The C1–C2 π bond order in chlorobenzene from density matrices under an energy cap

Chlorobenzene, C₆H₅Cl, is the planar ring C(Cl)–CH–CH–CH–CH–CH, numbered 1 to 6 in that order, with Cl7 on C1. The ring atoms lie on a circle in the yz plane, with z pointing from its centre to C1 and numbers increasing from +z towards +y, and outside bonds are radial. Its bonds, and their symmetric copies, are C1–C2 = 1.40, C2–C3 = 1.40, C3–C4 = 1.40, C1–Cl7 = 1.75 and C–H = 1.09 Å. Ĥ is the Coulomb Hamiltonian of 8 π electrons (50 more are frozen) in 7 orbitals: π₁² π₂² π₃² π₄² of Hartree–Fock (RHF) in cc-pVDZ, and the 3 virtual π combinations closest to the STO-3G space. Its rounded integrals define a finite-basis problem, not the continuum one. Energies are in mEh, with totals counted from E(RHF) = −689.641 Eh. The Fock levels are π₁ −540 (26% each on C1 and Cl7), π₂ −467 (58% on Cl7), π₃ −349, π₄ −335 (29% on C4), π₅ 219, π₆ 224 and π₇ 445. Percentages are uncertified weights of orbitals on atoms and, below, of vectors in excitations i → a of the RHF determinant (only the largest are listed).

ψ is the lowest of 260 ¹A₁ states (in C₂v), and A is the C1–C2 π bond order, ½(u†v + v†u) summed over spin, for their atomic p_x orbitals u and v, averaged over its C₂v images. Operators are projected on these states. Atomic orbitals are the valence STO-3G functions, projected on the active orbitals and Löwdin-orthogonalized. Enclose ⟨A⟩ in ψ by semidefinite programs over the 365 elements of the one- and two-electron density matrices, given the electron number N, the spin S and an upper bound U on the energy. Bounds are rounded outwards. Widths are taken from the printed bounds; other table entries, intermediate steps and diagnostics use unrounded values.

The one-electron matrix of A has the rounded eigenvalues −0.354, 0 (×5), 0.354. Filling the unrounded ones from either end with 4 pairs gives A₋ = −0.71 ≤ A ≤ A₊ = 0.71. Shell by shell, RHF gives 2×0.1845 (π₁) − 2×0.0081 (π₂) + 2×0.1506 (π₄) ≈ 0.654. Every state has ⟨O†O⟩ ≥ 0 for O ~ aa (D), a†a† (Q) and a†a (G), and ⟨O†O + OO†⟩ ≥ 0 for aaa (T1) and a†aa (T2). For O ~ a†a that keep its spin and spatial symmetry, the eigenstate ψ also obeys 11 Brillouin equations ⟨[Ĥ, O]⟩ = 0 (B) and, being the lowest, stability, ⟨[O†, [Ĥ, O]]⟩ ≥ 0 (St). So ⟨A⟩ lies between the extremes of A over all density matrices that pass these tests and have ⟨Ĥ⟩ ≤ U; no gap is needed. With U = −67.22, from full CI, verified dual solutions give these intervals, whose widths are in units of 0.0371, the distance from RHF's 0.6539 to the uncertified true 0.6168:
conditions | largest block | seconds | energy ≥ | ⟨A⟩ | width
D and occupations ≤ 2 | 18 | 0.11 | −1854 | [−0.71, 0.71] | 38
DQ | 18 | 0.18 | −302 | [−0.18, 0.71] | 24
DQG | 29 | 0.30 | −79 | [0.53, 0.67] | 3.8
DQG + B | 29 | 0.42 | −79 | [0.54, 0.65] | 3.0
DQG + T1 + T2 | 185 | 8.1 | −67.57 | [0.604, 0.627] | 0.62
DQG + T1 + T2 + B | 185 | 6.6 | −67.57 | [0.607, 0.625] | 0.49

B removes 21% of the DQG width. It cannot raise the energy bound, since the relaxed set is closed under orbital rotations. T1 and T2 take the distance from that bound to U from 11.78 to 0.35, for which a square-root law predicts a width of 0.14×√(0.35/11.78) ≈ 0.024; it is 0.023. Keeping occupations between 0 and 2, DQG + B gives [0.53, 0.66] without D, [0.53, 0.66] without Q and [−0.17, 0.68] without G.

On states of this N and S, with the squares O†O sorted by O's spin, the DQG certificates read, with rounded multipliers, A − 0.53 ⪰ 0.00386(U − Ĥ) + squares, whose mean in ψ includes 38% from singlet G, 24% from triplet G and 19% from singlet D; and 0.67 − A ⪰ 0.00183(U − Ĥ) + squares, whose mean in ψ includes 37% from triplet G, 33% from singlet G and 12% from triplet Q. DQG's extreme one-electron density matrices (uncertified) differ most in:
element | of A | at the minimum | in ψ | at the maximum
π₂–π₅ | 0.057 | −0.064 | 0.003 | 0.103
π₄–π₇ | 0.046 | −0.061 | −7×10⁻⁶ | 0.075
π₅ | −0.174 | 0.164 | 0.080 | 0.057
π₄ | 0.151 | 1.853 | 1.929 | 1.952
The minimum has |⟨[Ĥ, O]⟩| = 62 for the rotation of π₂ into π₅, and a violated doublet T2 condition, led by a†(π₆) a(π₇) a(π₃). The maximum has |⟨[Ĥ, O]⟩| = 89 for the rotation of π₂ into π₅, and a violated doublet T2 condition, led by a†(π₄) a(π₁) a(π₆).

Looser caps give these intervals, beside the extremes over genuine states under the same cap:
cap U | all ¹A₁ states (uncertified) | DQG | DQG + B | DQG + B + St
none | – | [−0.71, 0.71] | [−0.69, 0.70] | [−0.07, 0.69]
0 (RHF) | [0.39, 0.70] | [0.36, 0.71] | [0.39, 0.67] | [0.39, 0.67]
−63.2 (CISD) | [0.575, 0.650] | [0.52, 0.67] | [0.53, 0.66] | [0.53, 0.66]
−67.22 (full CI) | [0.6149, 0.6187] | [0.53, 0.67] | [0.54, 0.65] | [0.54, 0.65]

With no cap, B and St leave 54% of DQG's interval, and B alone 98%. The RHF value, 0.6539, is first excluded by DQG + B, and DQG + T1 + T2 + B proves that correlation in this space lowers ⟨A⟩ by 0.028 to 0.047.